Staging in an intercalation compound, with V₃, V₄, V₅, V₆ and μ

Each gallery of an infinite layered host is empty or full, n = 0 or 1, and full galleries must be at least 3 apart. The energy is the sum over i of w = V₃nᵢ₋₃nᵢ + V₄nᵢ₋₄nᵢ + V₅nᵢ₋₅nᵢ + V₆nᵢ₋₆nᵢ − μnᵢ. Bound the least energy per gallery, E₀, over all sequences, for (V₃, V₄, V₅, V₆, μ) = (1, −2, 1, −2, 2), (3, −1, 1, 2, 7) and (1, 2, −1, 1, 4).

A sequence is a walk v → v′ on 13 states, the last six symbols, and w(x) is the cost of appending x, with × if that is forbidden. For any function u, u(v′) − u(v) telescopes, so E₀ ≥ min [w + u(v′) − u(v)] over all steps. Any cycle's mean cost is an upper bound, and the best u reaches the minimum mean cycle.

For (1, −2, 1, −2, 2), no step is cheaper than appending 1 to 001000, so E₀ ≥ −2 − 2 = −4. Howard's policy iteration chooses one step p from each state, at first the cheapest. It keeps the best cycle, reroutes the states that miss it, and solves u(v) = w − (cycle mean) + u(v′) along p. The next round takes the steps of least w + u(v′). The table gives each round's p, after rerouting, and its u.

v | w(0) | w(1) | p₁ | u₁ | p₂ | u₂
000000 | 0 | −2 | 1 | 1 | 1 | 1
000001 | 0 | × | 0 | 2 | 0 | 2
000010 | 0 | × | 0 | 1 | 0 | 1
000100 | 0 | −1 | 1 | 0 | 1 | 0
001000 | 0 | −4 | 1 | −1 | 1 | −1
001001 | 0 | × | 0 | 0 | 0 | 0
010000 | 0 | −1 | 1 | 2 | 0 | 0
010001 | 0 | × | 0 | 2 | 0 | 2
010010 | 0 | × | 0 | −1 | 0 | −1
100000 | 0 | −4 | 1 | −1 | 1 | −1
100001 | 0 | × | 0 | 2 | 0 | 2
100010 | 0 | × | 0 | 1 | 0 | 1
100100 | 0 | −3 | 1 | −2 | 1 | −2

Gaps are relative to the full range of the energy per gallery, from the minimum to the maximum mean cycle, 1.
Round 1: repeating (001) gives E₀ ≤ −1. The worst step, 010000 → 100000, gives E₀ ≥ −1 − 2 = −3, a gap of 200%.
Round 2: repeating (001) gives E₀ ≤ −1. Take u = u₂. Then no excess Δ = w + u(v′) − u(v) + 1 is negative:

v | u | Δ(0) | Δ(1)
000000 | 1 | 1 | 0
000001 | 2 | 0 | ×
000010 | 1 | 0 | ×
000100 | 0 | 0 | 0
001000 | −1 | 2 | 0
001001 | 0 | 0 | ×
010000 | 0 | 0 | 2
010001 | 2 | 0 | ×
010010 | −1 | 0 | ×
100000 | −1 | 3 | 0
100001 | 2 | 0 | ×
100010 | 1 | 0 | ×
100100 | −2 | 2 | 0

Δ vanishes along 001001 → 010010 → 100100 → 001001, which repeats (001), which is stage 3, so E₀ = (V₃ + V₆ − μ)/3 = −1. The only other such cycle, (0001), shares no state with it, so there is no residual entropy. Now vary μ alone. As E₀ is concave, certificates at the crossings and limits (not shown) prove the whole table.

a ground state | E₀ | range
(0) | 0 | μ ≤ −2
(0001) | (−2 − μ)/4 | −2 ≤ μ ≤ 2
(001) | (−1 − μ)/3 | μ ≥ 2

For (3, −1, 1, 2, 7), no step is cheaper than appending 1 to 001000, so E₀ ≥ −1 − 7 = −8.

v | w(0) | w(1) | p₁ | u₁ | p₂ | u₂
000000 | 0 | −7 | 1 | −25/3 | 1 | −1
000001 | 0 | × | 0 | −2 | 0 | 4
000010 | 0 | × | 0 | −8/3 | 0 | 2
000100 | 0 | −4 | 1 | −10/3 | 0 | 0
001000 | 0 | −8 | 1 | −28/3 | 1 | −2
001001 | 0 | × | 0 | 0 | 0 | 4
010000 | 0 | −6 | 1 | −22/3 | 1 | 0
010001 | 0 | × | 0 | −2 | 0 | 4
010010 | 0 | × | 0 | −2/3 | 0 | 2
100000 | 0 | −5 | 1 | −19/3 | 0 | 1
100001 | 0 | × | 0 | −2 | 0 | 4
100010 | 0 | × | 0 | −8/3 | 0 | 2
100100 | 0 | −2 | 1 | −4/3 | 0 | 0

Gaps are relative to the full range, 2.
Round 1: repeating (001) gives E₀ ≤ −2/3. The worst step, 100100 → 001000, gives E₀ ≥ −28/3 + 4/3 = −8, a gap of 367%.
Round 2: repeating (0100) gives E₀ ≤ −2. Take u = u₂. Then no excess Δ = w + u(v′) − u(v) + 2 is negative:

v | u | Δ(0) | Δ(1)
000000 | −1 | 2 | 0
000001 | 4 | 0 | ×
000010 | 2 | 0 | ×
000100 | 0 | 0 | 2
001000 | −2 | 4 | 0
001001 | 4 | 0 | ×
010000 | 0 | 3 | 0
010001 | 4 | 0 | ×
010010 | 2 | 0 | ×
100000 | 1 | 0 | 0
100001 | 4 | 0 | ×
100010 | 2 | 0 | ×
100100 | 0 | 0 | 4

Δ vanishes along 010001 → 100010 → 000100 → 001000 → 010001, which repeats (0001), which is stage 4, so E₀ = (V₄ − μ)/4 = −2. No other cycle ties. A cheapest fault, …(0001) 0010001 (0001)…, pays 2 on 000100 → 001001. Now vary μ alone.

a ground state | E₀ | range
(0) | 0 | μ ≤ −1
(0001) | (−1 − μ)/4 | −1 ≤ μ ≤ 15
(0001001) | (2 − 2μ)/7 | 15 ≤ μ ≤ 29
(001) | (5 − μ)/3 | μ ≥ 29

For (1, 2, −1, 1, 4), no step is cheaper than appending 1 to 010000, so E₀ ≥ −1 − 4 = −5.

v | w(0) | w(1) | p₁ | u₁ | p₂ | u₂
000000 | 0 | −4 | 1 | −13/3 | 1 | −2
000001 | 0 | × | 0 | −1 | 0 | 1
000010 | 0 | × | 0 | −5/3 | 0 | 0
000100 | 0 | −3 | 1 | −7/3 | 1 | −1
001000 | 0 | −2 | 1 | −7/3 | 0 | −2
001001 | 0 | × | 0 | 0 | 0 | 1
010000 | 0 | −5 | 1 | −16/3 | 1 | −3
010001 | 0 | × | 0 | −1 | 0 | 1
010010 | 0 | × | 0 | −2/3 | 0 | 0
100000 | 0 | −3 | 1 | −10/3 | 0 | −1
100001 | 0 | × | 0 | −1 | 0 | 1
100010 | 0 | × | 0 | −5/3 | 0 | 0
100100 | 0 | −2 | 1 | −4/3 | 0 | −1

Gaps are relative to the full range, 1.
Round 1: repeating (001) gives E₀ ≤ −2/3. The worst step, 001000 → 010000, gives E₀ ≥ −16/3 + 7/3 = −3, a gap of 233%.
Round 2: repeating (01000010) gives E₀ ≤ −1. Take u = u₂. Then no excess Δ = w + u(v′) − u(v) + 1 is negative:

v | u | Δ(0) | Δ(1)
000000 | −2 | 1 | 0
000001 | 1 | 0 | ×
000010 | 0 | 0 | ×
000100 | −1 | 0 | 0
001000 | −2 | 0 | 2
001001 | 1 | 0 | ×
010000 | −3 | 3 | 0
010001 | 1 | 0 | ×
010010 | 0 | 0 | ×
100000 | −1 | 0 | 0
100001 | 1 | 0 | ×
100010 | 0 | 0 | ×
100100 | −1 | 0 | 1

Δ vanishes along 100001 → 000010 → 000100 → 001000 → 010000 → 100001, which repeats (00001), which is stage 5, so E₀ = (V₅ − μ)/5 = −1. Other cycles, such as (00001001), have no excess either. In all, 9 steps on 8 states lie on such cycles. The largest eigenvalue of their adjacency matrix is the root 1.1148 of x⁸ − x³ − 1, whose logarithm, 0.109, is the residual entropy per gallery. Now vary μ alone.

a ground state | E₀ | range
(0) | 0 | μ ≤ −1
(00001) | (−1 − μ)/5 | −1 ≤ μ ≤ 4
(00001001) | −μ/4 | 4 ≤ μ ≤ 8
(001) | (2 − μ)/3 | μ ≥ 8